Pairing of 15 active spin-½ atoms in shells of a 2:1 prolate trap: quasi-spin bounds

Above two frozen levels, the model keeps three levels at ε = 0, 1, 2 (in model units), with room for 3, 3, 6 time-reversed pairs. Of the 15 spin-½ atoms, one in level 1 stays unpaired (seniority 1), and its fixed energy 0 is left out. With p_j pairs in level j, and S₊ = Σ S_j₊ creating a pair in any state,
H = 2 p₂ + 4 p₃ − G S₊S₋, G = 0.2.
Bound the lowest energy E in this sector.

Bounds are rounded outwards (lower ones down, upper ones up), and the terms that go into them to the safe side. Gaps come from the printed numbers, unless stated otherwise.

Blocking leaves Ω = 2, 3, 6 places for 7 pairs. The levels are quasi-spins 1, 3/2, 3, with S_j₊S_j₋ = p_j(Ω_j − p_j + 1). The Fermi sea p = (2, 3, 2) gives E ≤ 14 − 0.2·(2·1 + 3·1 + 2·5) = 11. The total quasi-spin is ≤ 11/2, so its Casimir gives S₊S₋ ≤ 7·5 = 35 and E ≥ 14 − 0.2·35 = 7. The state φ that attains 35 fills each level to 7/11, and has energy (7/11)·30 − 7 ≤ 12.091.

Schur complement. The state φ draws 7 of 11 places without replacement, so its energy variance is (7·4/10)·[108/11 − (30/11)²] ≤ 6.6645. Orthogonal to φ the quasi-spin is ≤ 9/2, so S₊S₋ ≤ 6·4 and H ≥ 14 − 0.2·24 = 9.2. With φ's energy rounded down, the lower root of (12.0909 − E)(9.2 − E) = 6.6645 gives E ≥ 7.686.

Pair vibrations (RPA). Close the lowest two levels, with five pairs and energy 6. Let b = S_j₋/√Ω_j above and S_j₊/√Ω_j below. Then b†b is at most the number of excitations and [b, b†] ≤ 1, so Bogoliubov's sum of squares for true bosons, if stable, still bounds H from below. Give the bosons the coupling 0.085, and bound the other 0.115 of G by the Casimir. The modes solve
2/z + 3/(z − 2) + 6/(4 − z) = 1/0.085.
At z = 3.3258 the left side is at most 0.6014 + 2.2628 + 8.8995 < 1/0.085, so this chemical potential is stable, and the roots below that are ≤ 0.169 and 2.4202. Their shifts from the closed levels give the zero-point energy, and the two extra pairs count at the chemical potential, so E ≥ 6 + 2·3.3258 − (0.169 − 0) − (2.4202 − 2) − 0.115·35 ≥ 8.037.

Two-level pieces. Write H as a sum of two pieces, each with one step of the spectrum and a share of G, so that E is at least the sum of their minima. With q pairs above level k, a piece is tridiagonal in q, for two quasi-spins that Perron–Frobenius makes maximal.
k | piece | quasi-spins | q | lowest ≥
1 | 2 q − 0.028 S₊S₋ | 1, 9/2 | 5 to 7 | 9.2255
2 | 2 q − 0.172 S₊S₋ | 5/2, 3 | 2 to 6 | 0.2623
Piece 1 has diagonal (9.244, 11.272, 13.412) and off-diagonal −0.028·(√48, √42). Shifted by −9.2255, its pivots are 0.0185, 0.0123, 1.5 > 0.
Piece 2 has diagonal (1.42, 2.56, 4.388, 6.904, 10.108) and off-diagonal −0.172·(√60, √96, √90, √48). Shifted by −0.2623, its pivots are 1.16, 0.764, 0.411, 0.156, 0.76 > 0.
Summing both, E ≥ 9.487.

Barta. No off-diagonal element of H is positive, so E is at least the least local energy Hψ/ψ of any ψ > 0. With the amplitude Π x_j^p_j on each placement of the 7 pairs, Hψ/ψ = Σ 2ε_j p_j − G[7 + (Σ p_j/x_j)(Σ (Ω_j − p_j) x_j)]. For x = 1, 0.6577, 0.2853, the five lowest of the 11 fillings p and the highest are
(1, 0, 6): 24 − 0.2·(7 + 22.0305·2.9731) ≥ 9.500
(2, 3, 2): 14 − 0.2·(7 + 13.5716·1.1412) ≥ 9.502
(0, 1, 6): 26 − 0.2·(7 + 22.551·3.3154) ≥ 9.646
(2, 0, 5): 20 − 0.2·(7 + 19.5255·2.2584) ≥ 9.780
(2, 2, 3): 16 − 0.2·(7 + 15.5562·1.5136) ≥ 9.890
(0, 3, 4): 22 − 0.2·(7 + 18.5817·2.5706) ≥ 11.046
So E ≥ 9.500.

The projected BCS state (S₁₊ + 0.57 S₂₊ + 0.22 S₃₊)⁷|blocked⟩/7! has a squared norm of about 0.00222, the t⁷ coefficient of (1 + t)² (1 + 0.3249 t)³ (1 + 0.0484 t)⁶. It has ⟨p⟩ ≈ 1.90, 2.58, 2.52 and, from unrounded values, Σ 2ε_j⟨p_j⟩ ≤ 15.24124 and ⟨S₊S₋⟩ ≥ 27.28426, so E ≤ 15.24124 − 0.2·27.28426 ≤ 9.7844. Barta's least and greatest local energies Hψ/ψ for a converged ψ > 0 (11 components, 10 ms) give 9.7815 ≤ E ≤ 9.7816, with ⟨p⟩ ≈ 1.90, 2.59, 2.51. That upper bound is a gain of 1.2184 on the sea, of which this projected state misses 0.23%.

The column G = 0.2 gives the gap from each lower bound above to 9.7816, as a share of that gain. The other two use their own gains, and retuned, unrounded bounds.
method | G = 0.05 | G = 0.2 | G = 0.8 | time
Casimir | 1413% | 228% | 38% | <1 ms
Schur | 2347% | 172% | 5.2% | <1 ms
bosons | 233% | 143% | 29% | 40 ms
two-level pieces | 28% | 24% | 1.8% | 9 ms
Barta | 71% | 23% | 1.7% | 10 ms